Rydberg blockade on a 19-site patch of the kagome lattice, at detuning Δ = 1

19 atoms sit on a triangular grid of spacing 1 (dots are empty):
 1   2   3   4   .
   .   .   5   .   6
 .   .   7   8   9
   .   .   .  10   .
 .   .  11  12  13
   .   .  14   .  15
16  17  18  19   .
A radius of 1.3 blockades 24 pairs: 1–2, 2–3, 3–4, 3–5, 4–5, 5–7, 5–8, 6–9, 7–8, 8–9, 8–10, 9–10, 10–12, 10–13, 11–12, 11–14, 12–13, 12–14, 13–15, 14–18, 14–19, 16–17, 17–18, 18–19. No such pair may be doubly excited. In units of half the Rabi frequency, H = −Σ σˣᵢ − Δk on the allowed configurations, where k counts excited atoms and Δ = 1. Bound the lowest energy E₀.

Bounds, including those on Hψ/ψ, ⟨k⟩ and the cliques' levels, are rounded outwards (lower ones down, upper ones up). Widths come from the printed bounds.

Keeping the blockade only inside the cliques {1,2}, {3,4}, {5,7,8}, {6,9}, {10,12,13}, {11}, {14,18,19}, {15}, {16,17} enlarges the space, which can only lower the energy. Each clique is then a superatom whose drive grows as √size, with lowest level −(1 + √(1 + 4×3))/2 > −2.303, −(1 + √(1 + 4×2))/2 = −2 and −(1 + √(1 + 4×1))/2 > −1.619, so E₀ ≥ −3×2.303 − 4×2 − 2×1.619 = −18.147.

Off-diagonal elements are ≤ 0, so E₀ ≥ min Hψ/ψ for any ψ > 0 (Barta). The N(k) configurations with k excitations leave at most F(k) atoms free to be excited. Take ψ = 0.94ᵏ. Then Hψ/ψ (last column) is lowest for an excited set that leaves the most free:
k | N | such a set | its free atoms | F | −k/0.94 − k − 0.94F ≥
0 | 1 | {} | {1…19} | 19 | −17.86
1 | 19 | {1} | {3…19} | 17 | −18.05
2 | 147 | {1,6} | {3,4,5,7,8,10…19} | 15 | −18.23
3 | 603 | {1,6,15} | {3,4,5,7,8,10,11,12,14,16,17,18,19} | 13 | −18.42
4 | 1432 | {1,6,15,16} | {3,4,5,7,8,10,11,12,14,18,19} | 11 | −18.6
5 | 2017 | {1,3,6,7,15} | {10,11,12,14,16,17,18,19} | 8 | −17.84
6 | 1654 | {1,3,6,7,10,15} | {11,14,16,17,18,19} | 6 | −18.03
7 | 738 | {1,3,6,7,10,11,15} | {16,17,18,19} | 4 | −18.21
8 | 153 | {1,3,6,7,10,11,15,16} | {18,19} | 2 | −18.4
9 | 9 | {1,3,6,7,10,11,15,16,18} | {} | 0 | −18.58
So this ψ gives E₀ ≥ −18.60. From above, ψ = 1ᵏ weights the rows by N×1ᵏ ≈ 1, 19, 147, 603, 1432, 2017, 1654, 738, 153, 9. The unrounded weights give ⟨k⟩ ≥ 5.068, so E₀ ≤ −(1 + 2/1)⟨k⟩ ≤ −15.20.

Now let ψ be any function of k. Barta gives E₀ ≥ −18.16 if every ratio r(k) = ψ(k+1)/ψ(k) has F(k)r(k) ≤ 18.16 − k − k/r(k−1). Rounding each down:
  r(0) = 18.16/19 → 0.955
  r(1) = (18.16 − 1 − 1/0.955)/17 → 0.947
  r(2) = (18.16 − 2 − 2/0.947)/15 → 0.936
  r(3) = (18.16 − 3 − 3/0.936)/13 → 0.919
  r(4) = (18.16 − 4 − 4/0.919)/11 → 0.891
  r(5) = (18.16 − 5 − 5/0.891)/8 → 0.943
  r(6) = (18.16 − 6 − 6/0.943)/6 → 0.966
  r(7) = (18.16 − 7 − 7/0.966)/4 → 0.978
  r(8) = (18.16 − 8 − 8/0.978)/2 → 0.99
and finally 18.16 − 9 − 9/0.99 ≈ 0.069 ≥ 0. This is a tridiagonal eigenproblem with squared off-diagonals (k+1)F(k) = 19, 34, 45, 52, 55, 48, 42, 32, 18. Rayleigh's upper bound replaces F(k) by its mean (k+1)N(k+1)/N(k), giving 19, 2²×147/19 ≈ 30.9, 3²×603/147 ≈ 36.9, 4²×1432/603 ≈ 38.0, 5²×2017/1432 ≈ 35.2, 6²×1654/2017 ≈ 29.5, 7²×738/1654 ≈ 21.9, 8²×153/738 ≈ 13.3, 9²×9/153 ≈ 4.76.

Or each excited atom brings its own factor:
atoms | neighbours | factor | true occupation ≈
1, 16 | 1: {2} | 1 | 0.48
6, 15 | 6: {9} | 1.29 | 0.65
2, 17 | 2: {1,3} | 1 | 0.19
4, 19 | 4: {3,5} | 0.97 | 0.45
7, 11 | 7: {5,8} | 1.24 | 0.61
3, 18 | 3: {2,4,5} | 0.97 | 0.18
9, 13 | 9: {6,8,10} | 0.58 | 0.04
5, 14 | 5: {3,4,7,8} | 0.35 | 0.02
8, 12 | 8: {5,7,9,10} | 0.57 | 0.04
10 | 10: {8,9,12,13} | 1.15 | 0.50
Of the 6773 configurations, none is worse than the first of these three:
  {5,9,13,14} excited, {1,2,16,17} free: −4 − 2/0.35 − 2/0.58 − 4×1 ≥ −17.163
  {2,5,9,13,14} excited, {16,17} free: −5 − 1/1 − 2/0.35 − 2/0.58 − 2×1 ≥ −17.163
  {2,5,9,13,14,17} excited, none free: −6 − 2/1 − 2/0.35 − 2/0.58 ≥ −17.163
So E₀ ≥ −17.163, against −18.60 with one factor.

Barta's and Rayleigh's bounds, each optimized separately, with parameters counted after symmetry and widths relative to the 7.0341 that driving provably gains below −9:
  ψ(k), from the two tridiagonal eigenvalues (9 parameters): [−18.1556, −15.2410], 41%
  a factor per excited atom (10 parameters, 0.1 s): [−17.1009, −15.9900], 16%
  × a function of k (18 parameters, 0.2 s): [−16.8726, −15.9938], 12%
  × a factor per free atom (24 parameters, 0.5 s): [−16.2287, −16.0309], 2.8%
  × pair factors at distance 2 in the blockade graph (34 parameters, 1 s): [−16.1879, −16.0314], 2.2%
  eigenvector (all 6773 configurations): [−16.0342, −16.0341]

Eigenvectors also give E₀ ≥ −14.646 at Δ = 0.75 and −17.5526 at 1.25. By concavity in Δ, the ground state's ⟨k⟩ lies between 4(16.0341 − 14.646) = 5.5524 and 4(17.5526 − 16.0341) = 6.074.